Chiral Rabi model with a cross-Kerr term: bounds on ⟨a†a⟩

A doublet (σz = ±1, σ₊ = σ₋† = |↑⟩⟨↓|) couples to untruncated oscillators a and b. In units of a's quantum,
H = a†a + 0.5b†b + 0.1a†a b†b + 0.8(aσ₊ + a†σ₋) + 0.8(b†σ₊ + bσ₋).
Enclose ⟨a†a⟩ in the lowest of the states that H connects to |0,0,↓⟩ (no quanta in a, none in b).

Bounds are rounded outwards (lower ones down, upper ones up), and pivots are rounded down. Widths come from the printed numbers.

aσ₊ annihilates |0,0,↓⟩, and b†σ₊ and a†σ₋ alternately generate |0,0,↓⟩, |0,1,↑⟩, |1,1,↓⟩, |1,2,↑⟩, |2,2,↓⟩, …. In this chain d(n) = ⟨n|H|n⟩ and β(n) = ⟨n−1|H|n⟩², counting sites from 0.
|j,j,↓⟩: d(2j) = j + 0.5j + 0.1j² = 0.1j² + 1.5j, β(2j) = 0.64j.
|j,j+1,↑⟩: d(2j+1) = j + 0.5(j+1) + 0.1j(j+1) = 0.1j² + 1.6j + 0.5, β(2j+1) = 0.64(j+1).
Thus d = 0, 0.5, 1.6, 2.2, 3.4, 4.1, 5.4, 6.2, … and β = 0, 0.64, 0.64, 1.28, 1.28, 1.92, 1.92, 2.56, ….

The lowest state is a trial state for H + εa†a, whose lowest level therefore obeys E(ε) ≤ E(0) + ε⟨a†a⟩. So E(0) is needed from above, and E(±ε) from below. The state ψ = (100, −91, 40, −17, 5, −2) has Σψ² = 20199 and Σdψ² = 4140.5 + 2560 + 635.8 + 85 + 16.4 = 7437.7, and the links subtract 2(9100√0.64 + 3640√0.64 + 680√1.28 + 85√1.28 + 10√1.92) ≥ 22142.7, so ⟨H⟩ ≤ (7437.7 − 22142.7)/20199 ≤ −0.728. Its own value of a†a, (1600 + 289 + 50 + 8)/20199 ≈ 0.0964, is no bound.

For ε = 0.05, d(2j) = 0.1j² + 1.55j and d(2j+1) = 0.1j² + 1.65j + 0.5. For any weight q > 0, a link can lower the energy by at most qψ(n)² + (β/q)ψ(n−1)², by a completed square. So H ≥ diag R, with R(n) = d(n) − q(n) − β(n+1)/q(n+1) and q(0) = 0. The weights q(2j) = 1.6j and q(2j+1) = 1.25(j+1) give
R(2j) = 0.1j² + 1.55j − 1.6j − 0.512 = 0.1j² − 0.05j − 0.512,
R(2j+1) = 0.1j² + 1.65j + 0.5 − 1.25(j+1) − 0.4 = 0.1j² + 0.4j − 1.15.
Beyond site 5, R(n) ≥ R(6) = 0.238 ≥ x = −0.7236, so there the pivots of H − x, eliminated inwards by p(n) = d(n) − x − β(n+1)/p(n+1), are at least q(n). From q(6) = 4.8, rounding down:
p(5): 4.9236 − 1.92/4.8 → 4.5236
p(4): 4.2236 − 1.92/4.5236 → 3.7991
p(3): 2.9736 − 1.28/3.7991 → 2.6366
p(2): 2.3736 − 1.28/2.6366 → 1.8881
p(1): 1.2236 − 0.64/1.8881 → 0.8846
p(0): 0.7236 − 0.64/0.8846 → 0.0001
All are positive, so E(0.05) ≥ −0.7236.

For ε = −0.05, d(2j) = 0.1j² + 1.45j and d(2j+1) = 0.1j² + 1.55j + 0.5. The same q gives R(2j) = 0.1j² − 0.15j − 0.512 and R(2j+1) = 0.1j² + 0.3j − 1.15. Beyond site 5, R(n) ≥ R(6) = −0.062 ≥ x = −0.7333, and from q(6) = 4.8:
p(5): 4.7333 − 1.92/4.8 → 4.3333
p(4): 4.0333 − 1.92/4.3333 → 3.5902
p(3): 2.8833 − 1.28/3.5902 → 2.5267
p(2): 2.2833 − 1.28/2.5267 → 1.7767
p(1): 1.2333 − 0.64/1.7767 → 0.873
p(0): 0.7333 − 0.64/0.873 → 0.0001
So E(−0.05) ≥ −0.7333.

Hence ⟨a†a⟩ ≥ (−0.7236 + 0.728)/0.05 = 0.088 and ⟨a†a⟩ ≤ (−0.728 + 0.7333)/0.05 = 0.106. With more digits in the energies, and ⟨a†a⟩ ≈ 0.0963 as the scale:
last site kept | ε | lower | upper | width/⟨a†a⟩
2 | ±0.1 | −0.25 | 1.04 | 13
2 | ±0.01 | −3.18 | 3.34 | 68
2 | ±0.001 | −32.5 | 32.7 | 677
5 | ±0.1 | 0.089 | 0.105 | 0.17
5 | ±0.01 | 0.090 | 0.102 | 0.12
5 | ±0.001 | 0.04 | 0.15 | 1.1
9 | ±0.1 | 0.089 | 0.104 | 0.16
9 | ±0.01 | 0.0956 | 0.0970 | 0.015
9 | ±0.001 | 0.09620 | 0.09635 | 0.0016

The curvature −E″(0) ≈ 0.14 adds about 0.14|ε| to the width at small ε, while errors in the energies are divided by |ε|. From the row with last site 9 and ε = ±0.001, 0.09620 ≤ ⟨a†a⟩ ≤ 0.09635.